Diamagnetism and the Landau bound combined

(a) A particle in the plane has H = Π² + V, where Π = p − A and ħ = 2m = 1. The field curl A is B = 4r², and V = 3r². Enclose its lowest energy E₀ over all angular momenta.
(b) As in (a), with B = 8r².

Bounds are rounded outwards (lower ones down, upper ones up). Gaps and percentages come from the rounded numbers as printed.

(a) As [Π₁, Π₂] = iB, Π² − B is a square. By the diamagnetic inequality also Π² ≥ div W − W² for any radial field W, with div W = W′ + W/r. Mixing them in shares θ and 1 − θ gives H ≥ U = V + θB + (1 − θ)(div W − W²).

θ = 1 has U = 7r², and so E₀ ≥ 0.

θ = 0 with W = 43r/25 has
  U = 3r² + (86/25 − 1849r²/625) = 26r²/625 + 86/25
  U − 86/25 = 26r²/625 ≥ 0
so E₀ ≥ 86/25 = 3.44.

θ = 1/4 with W = 23r/10 has
  U = 3r² + (1/4)·4r² + (3/4)(23/5 − 529r²/100) = 13r²/400 + 69/20
  U − 69/20 = 13r²/400 ≥ 0
so E₀ ≥ 69/20 = 3.45.

Upper bound. Take A azimuthal, of size r³. Radial states see the potential r⁶ + 3r². The state ψ = e^(−ar²/2) has ⟨rⁿ⁺²⟩/⟨rⁿ⟩ = (n + 2)/(2a), and kinetic energy a. So ⟨H⟩ = a + 6/a³ + 3/a, which has a minimum near a = 2.45, and a = 5/2 gives E₀ ≤ 5/2 + 48/125 + 6/5 = 1021/250 = 4.084.

So 3.450 ≤ E₀ ≤ 4.084, a gap of 23% of ⟨Π²⟩ (2.76). Numerically (uncertified) E₀ ≈ 4.0344. On the same scale the lower bounds 0.000, 3.440 and 3.450 miss it by 146%, 22% and 21%, and the upper by 1.8%.

(b) θ = 1 has U = 11r², and so E₀ ≥ 0.

θ = 0 with W = 17r/10 has
  U = 3r² + (17/5 − 289r²/100) = 11r²/100 + 17/5
  U − 17/5 = 11r²/100 ≥ 0
so E₀ ≥ 17/5 = 3.4.

θ = 1/3 with W = 23r/8 has
  U = 3r² + (1/3)·8r² + (2/3)(23/4 − 529r²/64) = 5r²/32 + 23/6
  U − 23/6 = 5r²/32 ≥ 0
so E₀ ≥ 23/6 > 3.833.

Upper bound. Take A azimuthal, of size 2r³. Radial states see the potential 4r⁶ + 3r². Take ψ = (1 + 2r²)φ with φ = e^(−5r²/2), so that ψ′/φ = −10r³ − r. Averaging over the normalized φ², ⟨rⁿ⁺²⟩/⟨rⁿ⟩ = (n + 2)/10, so ⟨r²⟩ = 1/5, ⟨r⁴⟩ = 2/25, ⟨r⁶⟩ = 6/125, ⟨r⁸⟩ = 24/625 and ⟨r¹⁰⟩ = 24/625. Then
  norm = ⟨4r⁴ + 4r² + 1⟩ = 8/25 + 4/5 + 1 = 53/25
  kinetic = ⟨100r⁶ + 20r⁴ + r²⟩ = 24/5 + 8/5 + 1/5 = 33/5
  potential = ⟨16r¹⁰ + 16r⁸ + 16r⁶ + 12r⁴ + 3r²⟩ = 384/625 + 384/625 + 96/125 + 24/25 + 3/5 = 2223/625
and E₀ ≤ (33/5 + 2223/625)/(53/25) = 6348/1325 < 4.791.

So 3.833 ≤ E₀ ≤ 4.791, a gap of 26% of ⟨Π²⟩ (3.75). Numerically (uncertified) E₀ ≈ 4.7560. On the same scale the lower bounds 0.000, 3.400 and 3.833 miss it by 127%, 36% and 25%, and the upper by 0.93%.